Relaxation of a shock in a biased exclusion process with up to 3 particles a site

A particle hops from a site with a to a neighbour with b at rate u(a)v(b) times 9/10 to the right and 1/10 to the left, where u(1…3) = 1, 1, 3 and v(0…2) = 3, 1, 1. Detailed balance makes minus the generator similar to a symmetric H = Σhᵢ on the infinite chain. Bound Δ, the infimum of its positive spectrum over finite changes to the empty chain, the full chain and the kink that is empty on the left and full on the right.

All bounds are rounded outwards (lower ones down, upper ones up). The percentage width comes from the printed bounds, as does the percentage after “at least”, which is rounded down.

By occupations, minus the generator has these nonzero blocks on one bond:
01 10 (and 1 more with this spectrum): [[3,−3], [−27,27]]/10, eigenvalues 0, 3
02 11 20 (and 1 more with this spectrum): [[3,−3,0], [−9,10,−1], [0,−27,27]]/10, characteristic polynomial x(100x² − 400x + 327), eigenvalues 0, (20 − √73)/10, (20 + √73)/10
03 12 21 30: [[9,−9,0,0], [−9,10,−1,0], [0,−9,10,−1], [0,0,−81,81]]/10, characteristic polynomial x(50x³ − 550x² + 1229x − 693), eigenvalues 0, 0.889, 1.90, 8.21
The largest eigenvalue of any block is at most 83/10. The slowest blocks on two bonds are
001 010 100 (and 1 more with this spectrum): [[3,−3,0], [−27,30,−3], [0,−27,27]]/10, eigenvalues 0, 21/10, 39/10
002 011 020 101 110 200 (and 1 more with this spectrum): [[3,−3,0,0,0,0], [−9,13,−1,−3,0,0], [0,−27,30,0,−3,0], [0,−27,0,30,−3,0], [0,0,−9,−27,37,−1], [0,0,0,0,−27,27]]/10, characteristic polynomial x(x − 1)(x − 3)²(25x² − 175x + 273), eigenvalues 0, 1, (35 − √133)/10, 3 (×2), (35 + √133)/10
3 particles (and 1 more with this spectrum): eigenvalues 0, 0.839, 1.73, 1.80, 2.58, …
4 particles (and 1 more with this spectrum): eigenvalues 0, 0.991, 1.44, 1.78, 1.87, …

Upper bounds. A lone particle or hole has the band w(1 − (3/5)cos k), with w = 3, so Δ ≤ 6/5. A kink's sector has exactly one zero mode, so by min–max the second level of any truncation is at least Δ. The configurations …0033…, …001233…, …0010233…, …002133…, …0013233… give [[9,−9,0,0,0], [−9,16,−3,−1,−3], [0,−27,36,0,0], [0,−9,0,16,0], [0,−27,0,0,36]]/10, whose lowest level is about 0.0854 and whose second is at most 1.49. A droplet, a few particles in the empty chain or holes in the full one, has no zero mode, so its first level counts. It is taken up to translation, at k = 0. Keeping more and more configurations, and leaving out sectors that repeat a last bound:
sector of | configurations kept | Δ ≤ | seconds, including any abandoned larger truncations
…0033… | 5, 22, 198 | 1.49, 0.888, 0.7347 | 0.7
…00133… | 7, 27, 232 | 1.30, 0.955, 0.805 | 0.8
…00200… | 3, 5, 9, 15, 31 | 2.05, 1.94, 1.93, 1.93, 1.93 | 0.05
…00300… | 6, 15, 45, 120, 496 | 2.77, 2.50, 2.48, 2.48, 2.48 | 1
…003100… | 10, 31, 122, 441 | 3.26, 2.91, 2.85, 2.85 | 1

Lower bounds. Let εₘ be the least nonzero level of m consecutive terms with open ends. Terms more than 1 apart commute, so their products are ≥ 0, and ‖h‖ ≤ 8.3. Squaring the block and adding its translates, as Knabe did, then gives Δ ≥ (mεₘ − 8.3)/(m − 1), which no length below makes positive. More flexibly, a semidefinite program makes Σᵢⱼhᵢhⱼ/(m − |i − j|) − γΣhᵢ/m + Y⊗1 − 1⊗Y ≥ 0 on the block, where Y acts on the excited states of m − 1 terms, within each class of strings that they connect. Over all translates Y cancels and only distant products are missing, so H² ≥ γH and Δ ≥ γ.
m | largest matrix | εₘ ≥ | particles in it | unknowns in Y | γ | seconds
2 | 12 | 0.8394 | 3 | 14 | 0.708 | 0.06
3 | 44 | 0.7790 | 6 | 258 | 0.7278 | 0.3
4 | 155 | 0.7600 | 6 | 3918 | 0.7298 | 15
5 | 580 | 0.7419 | 9 | – | not run | 1

What mattered at m = 3. Each version of that inequality is limited by a worst block state (uncertified), whose products at distance 0, 1, … add up to about the best γ, in units of its energy. With Y = 0 it has 12, 76, 12% of its energy on successive terms, whereas Y forces equal shares.
version | % of its energy in the leading parts of h, by particles n on the bond | products by distance | γ
Y = 0 | n = 3: 54, n = 2: 15, n = 4: 15, n = 1: 8, the rest: 8 | 1.443, −0.944, 0.002 | 0.500
no products beyond distance 1 | n = 3: 52, n = 2: 15, n = 4: 15, n = 1: 9, the rest: 9 | 1.447, −0.730 | 0.716
full | n = 3: 52, n = 2: 15, n = 4: 15, n = 1: 9, the rest: 9 | 1.443, −0.718, 0.003 | 0.7278

So 0.7298 ≤ Δ ≤ 0.7347, a width of 0.67% of the upper bound. The sector of …0033… therefore has a level at least 38% below the lone particle's and hole's bands.